An entropy bound for a polygonal well

(a) A particle in the plane has H = −∇² + N (ħ²/2m = 1), where N = max[|3y|, |−3x − 3y|]. Enclose its lowest energy E₀.
(b) As in (a), with N = max[|−4x|, |−3x − 3y|, |−3y|].
(c) As in (a), with N = max[|−6x|, |−3x − 3y|, |−3y|].

Bounds are rounded outwards (lower ones down, upper ones up). Percentage gaps come from the rounded numbers as printed.

(a) Cut the polygon N ≤ 1 into triangles from the origin, which come in opposite pairs. Half of the polygon's sides are
  3y = 1 from (0, 1/3) to (−2/3, 1/3): area 1/9, |∇N|² = 9
  −3x − 3y = 1 from (−2/3, 1/3) to (0, −1/3): area 1/9, |∇N|² = 18
So its area is A = 2(1/9 + 1/9) = 4/9, and |∇N|² has the mean μ = 2(1 + 2)/(4/9) = 27/2.

The logarithmic Sobolev inequality and Gibbs's principle give βE₀ ≥ 2 + ln(πβ/Z) for every β > 0, where Z = ∫exp(−βN) = 2A/β². The best β makes the right side 3. The logarithmic Sobolev bound is E₀ ≥ 3(π/(2eA))^(1/3) = 3(9π/(8e))^(1/3) > 3.27.

The state exp(−aN²/2) has the energy μa + √(π/(4a)). The best width of the trial state gives E₀ ≤ 3(πμ/16)^(1/3) = 3(27π/32)^(1/3) < 4.16.

So 3.27 ≤ E₀ ≤ 4.16, a gap of 21% of the upper bound. A grid gives about 3.56 (uncertified).

(b) Half of the polygon's sides are
  −4x = 1 from (−1/4, 1/3) to (−1/4, −1/12): area 5/96, |∇N|² = 16
  −3x − 3y = 1 from (−1/4, −1/12) to (0, −1/3): area 1/24, |∇N|² = 18
  −3y = 1 from (0, −1/3) to (1/4, −1/3): area 1/24, |∇N|² = 9
So its area is A = 2(5/96 + 1/24 + 1/24) = 13/48, and |∇N|² has the mean μ = 2(5/6 + 3/4 + 3/8)/(13/48) = 188/13.

The logarithmic Sobolev bound is E₀ ≥ 3(π/(2eA))^(1/3) = 3(24π/(13e))^(1/3) > 3.86.

The best width of the trial state gives E₀ ≤ 3(πμ/16)^(1/3) = 3(47π/52)^(1/3) < 4.25.

So 3.86 ≤ E₀ ≤ 4.25, a gap of 9.2% of the upper bound. A grid gives about 4.00 (uncertified).

(c) Half of the polygon's sides are
  −6x = 1 from (−1/6, 1/3) to (−1/6, −1/6): area 1/24, |∇N|² = 36
  −3x − 3y = 1 from (−1/6, −1/6) to (0, −1/3): area 1/36, |∇N|² = 18
  −3y = 1 from (0, −1/3) to (1/6, −1/3): area 1/36, |∇N|² = 9
So its area is A = 2(1/24 + 1/36 + 1/36) = 7/36, and |∇N|² has the mean μ = 2(3/2 + 1/2 + 1/4)/(7/36) = 162/7.

The logarithmic Sobolev bound is E₀ ≥ 3(π/(2eA))^(1/3) = 3(18π/(7e))^(1/3) > 4.31.

The best width of the trial state gives E₀ ≤ 3(πμ/16)^(1/3) = 3(81π/56)^(1/3) < 4.97.

So 4.31 ≤ E₀ ≤ 4.97, a gap of 13% of the upper bound. A grid gives about 4.57 (uncertified).